Entropy of a four-state model with exclusions on the square lattice

Each site of the infinite square lattice is in one of the states a, b, c, d. Nearest neighbours may not form the pairs ac, ad, bb, cc or dd, in either order. All allowed configurations have weight 1. Bound κ = lim Z^(1/N), where Z sums these weights on a rectangle of N sites with free boundaries. The entropy per site is ln κ.

Bounds are rounded outwards (lower ones down, upper ones up), and the gaps between them come from the printed numbers.

Let λₙ and μₙ be the growth factors of Z per row on an open strip and on a cylinder, with rows of n sites. Building Z column by column instead uses a matrix S that is symmetric, because the weights are mirror symmetric. Rayleigh's principle for S, with half of a strip as trial vector, gives κ^(n−m) ≥ λₙ/λₘ for odd m < n, and tr Sⁿ gives κⁿ ≤ μₙ for even n (Calkin–Wilf).

Each growth factor is the top eigenvalue of a transfer matrix T. Rows equivalent under spatial symmetry or exchanging c with d form one class. Entry (i, j) sums the weights of all rows of class j that can follow one of class i. Rows that are forbidden, or that nothing can follow, are left out.

Strip of 1, on a, b, c: T = [1 1 0; 1 0 2; 0 1 1] has the characteristic factor x² − x − 3, so λ₁ = (1 + √13)/2 ≈ 2.3028.
Strip of 2, on aa, ab, bc, cd: T = [1 2 0 0; 1 1 2 0; 0 1 2 1; 0 0 2 1] has the characteristic factor x² − 4x + 1, so λ₂ = 2 + √3 ≈ 3.7321. Closing it changes nothing, so μ₂ = λ₂.
Strip of 3, on aaa, aab, aba, abc, bab, bcb, bcd, cbc, cbd, cdc: T = [1 2 1 0 1 0 0 0 0 0; 1 1 1 2 0 0 0 0 0 0; 1 2 0 0 1 2 0 0 0 0; 0 1 0 0 1 2 1 0 0 0; 1 0 1 4 0 0 0 2 2 0; 0 0 1 4 0 0 0 2 2 1; 0 0 0 1 0 0 1 1 1 1; 0 0 0 0 1 2 2 0 0 1; 0 0 0 0 1 2 2 0 0 0; 0 0 0 0 0 1 2 1 0 1] maps (14, 13, 20, 18, 29, 29, 13, 20, 18, 14) to (89, 83, 127, 113, 182, 182, 83, 127, 113, 89), so 182/29 ≤ λ₃ ≤ 83/13. Numerically, λ₃ ≈ 6.3107.
Cylinder of 3, on aaa, aab, bcd: T = [1 3 0; 1 2 0; 0 0 2] has the characteristic factor x² − 3x − 1, so μ₃ = (3 + √13)/2 ≈ 3.3028.
Strip of 4, on aaaa, aaab, aaba, aabc, abab, abcb, abcd, baab, babc, bcbc, bcbd, bcdb, bcdc, cbcd, cbdc, cdcd: T = [1 2 2 0 2 0 0 1 0 0 0 0 0 0 0 0; 1 1 2 2 1 0 0 0 2 0 0 0 0 0 0 0; 1 2 1 0 1 2 0 1 0 0 0 0 0 0 0 0; 0 1 0 0 1 2 1 1 0 0 0 0 0 0 0 0; 1 1 1 2 1 2 0 0 2 2 2 0 0 0 0 0; 0 0 1 2 1 2 0 0 2 2 2 0 1 0 0 0; 0 0 0 1 0 0 0 0 1 1 1 1 1 0 0 0; 1 0 2 4 0 0 0 0 0 0 0 0 0 0 0 0; 0 1 0 0 1 2 1 0 2 2 2 0 0 1 1 0; 0 0 0 0 1 2 1 0 2 2 2 0 1 1 1 1; 0 0 0 0 1 2 1 0 2 2 2 0 1 1 1 0; 0 0 0 0 0 0 2 0 0 0 0 0 0 2 2 1; 0 0 0 0 0 1 1 0 0 1 1 0 1 2 1 1; 0 0 0 0 0 0 0 0 1 1 1 1 2 1 0 1; 0 0 0 0 0 0 0 0 1 1 1 1 1 0 1 0; 0 0 0 0 0 0 0 0 0 2 0 1 2 2 0 1] maps (23, 27, 25, 20, 53, 51, 20, 14, 51, 53, 51, 14, 27, 25, 20, 23) to (247, 295, 271, 216, 580, 557, 216, 153, 557, 580, 557, 153, 295, 271, 216, 247), so 247/23 ≤ λ₄ ≤ 580/53. Numerically, λ₄ ≈ 10.909.
Cylinder of 4, on aaaa, aaab, abab, abcb, bcbc, bcbd, bcdc, cdcd: T = [1 4 2 0 0 0 0 0; 1 3 1 2 0 0 0 0; 1 2 1 4 2 2 0 0; 0 1 1 4 2 2 1 0; 0 0 1 4 2 2 2 1; 0 0 1 4 2 2 2 0; 0 0 0 1 1 1 3 1; 0 0 0 0 2 0 4 1] maps (20, 22, 47, 45, 47, 45, 22, 20) to (202, 223, 475, 455, 475, 455, 223, 202), so 202/20 ≤ μ₄ ≤ 223/22. Numerically, μ₄ ≈ 10.113.

Each eigenvalue lies between a Rayleigh quotient and the largest ratio (Tv)ᵢ/vᵢ of a positive vector (Collatz–Wielandt), and what follows uses those enclosures unrounded, or the exact values. The table takes the best m, and gives the least gap so far in ln κ over the entropy, Δ ≈ 0.571 per site. The time at n = 5 includes finding μ₅.
n | m | κ ≥ | κ ≤ | gap/Δ | time
2 | 1 | 1.6206 | 1.9319 | 31% | <0.01 s
3 | 1 | 1.6554 | – | 27% | <0.01 s
4 | 3 | 1.7286 | 1.7833 | 5.5% | <0.01 s
5 | 3 | 1.7390 | – | 4.4% | 0.01 s
6 | 5 | 1.7601 | 1.7714 | 1.1% | 0.05 s
7 | 5 | 1.7627 | – | 0.86% | 0.05 s
8 | 7 | 1.7678 | 1.7701 | 0.23% | 2 s
9 | 7 | 1.7683 | – | 0.18% | 1 s

Parity matters here: μ₃^(1/3) = 1.489 is below κ.

Altogether 1.7683 ≤ κ ≤ 1.7701, so 0.57001 ≤ ln κ ≤ 0.57104. With activities exp(∓0.1) for state a, μ₈ gives κ ≤ 1.7418 and κ ≤ 1.8049. By convexity, with κ ≥ 1.7683, its share ρ of the sites obeys 0.150 ≤ ρ ≤ 0.205.